A particle in a wavy disc with the harmonic 5

A hard wall follows (ρ cos t, ρ sin t), with ρ = 1 + 0.05 cos 5t. Bound the lowest eigenvalue λ of the continuum −∇² inside.

Bounds, including those on the sums u and v, are rounded outwards (lower ones down, upper ones up). Percentages come from the printed bounds.

The area is 1.00125π, so Faber–Krahn gives λ ≥ 5.775. In polar coordinates, these two sums solve −∇²ψ = k²ψ exactly, for k = 2.41 and 2.43:

u = J₀(2.41r) + 3.8 J₅(2.41r) cos 5θ − 5200 J₁₀(2.41r) cos 10θ + 1.2×10⁸ J₁₅(2.41r) cos 15θ
v = J₀(2.43r) + 3.7 J₅(2.43r) cos 5θ − 4800 J₁₀(2.43r) cos 10θ + 1.1×10⁸ J₁₅(2.43r) cos 15θ

Along the part of the wall that symmetry doesn't repeat, with each term rounded to four decimals and left out if that gives zero:

t | r | u on the wall | v on the wall
0° | 1.050 | −0.0634 + 0.0782 − 0.0130 + 0.0028 = 0.0046 | −0.0736 + 0.0790 − 0.0130 + 0.0029 = −0.0047
6° | 1.043 | −0.0555 + 0.0658 − 0.0061 = 0.0042 | −0.0657 + 0.0665 − 0.0061 = −0.0053
12° | 1.025 | −0.0335 + 0.0351 + 0.0051 − 0.0020 = 0.0047 | −0.0438 + 0.0355 + 0.0052 − 0.0021 = −0.0052
18° | 1.000 | −0.0027 + 0.0081 = 0.0054 | −0.0130 + 0.0081 = −0.0049
24° | 0.975 | 0.0289 − 0.0280 + 0.0032 + 0.0009 = 0.0050 | 0.0186 − 0.0283 + 0.0032 + 0.0010 = −0.0055
30° | 0.957 | 0.0525 − 0.0446 − 0.0026 = 0.0053 | 0.0422 − 0.0451 − 0.0026 = −0.0055
36° | 0.950 | 0.0612 − 0.0499 − 0.0049 − 0.0006 = 0.0058 | 0.0510 − 0.0504 − 0.0049 − 0.0007 = −0.0050

A fine grid with a bound on the second derivative proves u ≥ 0.0041 and v ≤ −0.0047 on the whole wall. As v(0) = 1, a nodal domain of v lies inside, so λ ≤ 2.43² = 5.9049. If u were negative somewhere inside, that nodal domain would have the level 2.41², and so by Faber–Krahn an area of at least 0.9957π. For r ≤ 0.1, |Jₘ(x)| ≤ (x/2)ᵐ/m! gives u ≥ J₀(0.241) − 0.001 > 0. The remaining area 0.99125π is too small. So u is positive, and by Barta λ ≥ 2.41² = 5.8081. Linear programs for the coefficients, which must leave a margin for the gaps in the grid, give:

highest order | lower | upper | gap/upper | time
0 | 5.24 | 6.41 | 18% | 0.1 s
5 | 5.78 | 5.93 | 2.5% | 0.2 s
10 | 5.840 | 5.870 | 0.51% | 0.3 s
20 | 5.8542 | 5.8564 | 0.038% | 0.4 s

The best lower bound, 5.8542, beats Faber–Krahn by 1.4%.